Completing the square for H₅⁴⁺ as an evenly spaced chain

Nuclei 1–5, each of charge 1, are fixed on the z axis at 0, 1, 2, 3 and 4. An electron in ℝ³, at distances r₁, …, r₅ from them, has H = −½Δ − 1/r₁ − … − 1/r₅ in atomic units. We bound its ground energy E from below by an inequality that holds point by point.

Bounds are rounded outwards (lower ones down, upper ones up), and the proved floor on W also leaves a small margin. Gaps, and the percentages of them closed, come from the printed numbers.

For any real vector field F, ‖∇ψ + Fψ‖² ≥ 0 shows that E is at least the infimum of W = V + ½div F − ½|F|², V being H's potential. With unit vectors uᵢ pointing away from the nuclei, div uᵢ = 2/rᵢ. So F = u₁ + u₂ + u₃ + u₄ + u₅ cancels V exactly, but reaches |F| = 5 far away and proves only E ≥ −12.5.

The point group D∞h makes the sites within {1,5} and {2,4} equivalent. The distances are
site | to 1 | to 2 | to 3 | to 4 | to 5
1 | 0 | 1 | 2 | 3 | 4
2 | 1 | 0 | 1 | 2 | 3
3 | 2 | 1 | 0 | 1 | 2

Keep those cusps but let F = Σ fᵢuᵢ weaken with tᵢ = rᵢ/(rᵢ + 1.5). Then V + ½div F = Σ [(fᵢ − Zᵢ)/rᵢ + ½uᵢ·∇fᵢ], Zᵢ being the charges. Tuning the coefficients, and then searching among round ones nearby, gives
f₁ = 1 − t₁ − 1.6t₁² − 0.9t₁t₂ + 0.2t₁t₃ − 0.4t₁t₄ + 1.2t₁t₅,
f₂ = 1 − 2.3t₂ − 0.4t₂² + 0.4t₂t₁ + 1.4t₂t₃ + 0.1t₂t₄ + 0.3t₂t₅,
f₃ = 1 − 1.3t₃ + 0.1t₃² + 0.6t₃(t₁+t₅) + 1.6t₃(t₂+t₄),
and the others by symmetry. Far away every t is 1, so Σ fᵢ = 2×(−1.5) + 2×0.5 + 4.2 = 2.2 and W = −2.42. At some nearer points, in floating point, with W from the two rounded columns before it:
point | all tᵢ | all fᵢ | V + ½div F | ½F² | W
midway 1–2 | 0.25 0.25 0.50 0.63 0.70 | 0.77 0.67 1.36 0.08 −0.67 | −2.358 | 0.228 | −2.586
midway 2–3 | 0.50 0.25 0.25 0.50 0.63 | 0.29 0.60 1.15 0.14 −0.19 | −2.862 | 0.023 | −2.885
1.5 beyond 1, seen from the centroid | 0.50 0.63 0.70 0.75 0.79 | 0.21 0.34 2.22 0.18 −0.92 | −0.998 | 2.057 | −3.055
1.5 beyond 2, seen from the centroid | 0.25 0.50 0.63 0.70 0.75 | 0.72 0.39 1.80 0.10 −0.95 | −1.316 | 2.123 | −3.439
At a nucleus W stays finite, but can depend on the direction of approach: −2.80 ± 0.44 at 1, −3.45 ± 0.002 at 2 and −3.46 at 3. The lowest value that a search finds is −3.470, at the distances 2.1, 1.2, 0.65, 1.2, 2.1 from the nuclei. Points prove nothing between them, so interval arithmetic covers space, up to symmetry, with about 2000 boxes, and proves W ≥ −3.48 in all of them and beyond. Hence E ≥ −3.48.

W is concave in the coefficients, so tuning them is a convex problem. The proved floors below come from unrounded coefficients, tuned with a penalty on their size and a margin far away to spare boxes; the last column is the optimum without those, on sample points and uncertified. If ten million boxes give no proof, the penalty is raised, and the table counts only the last try. Gaps are measured from the top of −3.3333 ≤ E ≤ −3.3319, which 20 Sturmian shells give in 0.3 s.
terms in fᵢ | coefficients | E ≥ | gap/(−E) | boxes | time | optimum
tᵢ | 3 | −3.84 | 15% | 1000 | 0.4 s | −3.83
up to tᵢ² | 6 | −3.61 | 8.3% | 5000 | 0.3 s | −3.60
up to tᵢ⁴ | 12 | −3.51 | 5.3% | 40000 | 0.8 s | −3.49
up to tᵢ², tᵢtⱼ | 16 | −3.379 | 1.4% | 30000 | 1.0 s | −3.356
up to tᵢ³, tᵢtⱼ | 19 | −3.35 | 0.54% | 40000 | 0.9 s | −3.339
up to tᵢ⁴, tᵢtⱼ, tᵢ²tⱼ, tᵢtⱼ² | 42 | −3.3387 | 0.20% | 200000 | 2.7 s | −3.3336

From the optimum −3.60, two more powers of tᵢ close 41% of the gap, and the products tᵢtⱼ instead close 91%. Leaving out one product and its symmetric partners lowers the optimum −3.356 to −3.395 for t₂t₃ (1 apart), −3.385 for t₁t₃ (2 apart) and −3.383 for t₁t₂ (1 apart), but widens the fourth row's optimal gap by under a fifth for t₁t₄ (3 apart), t₁t₅ (4 apart) or t₂t₄ (2 apart).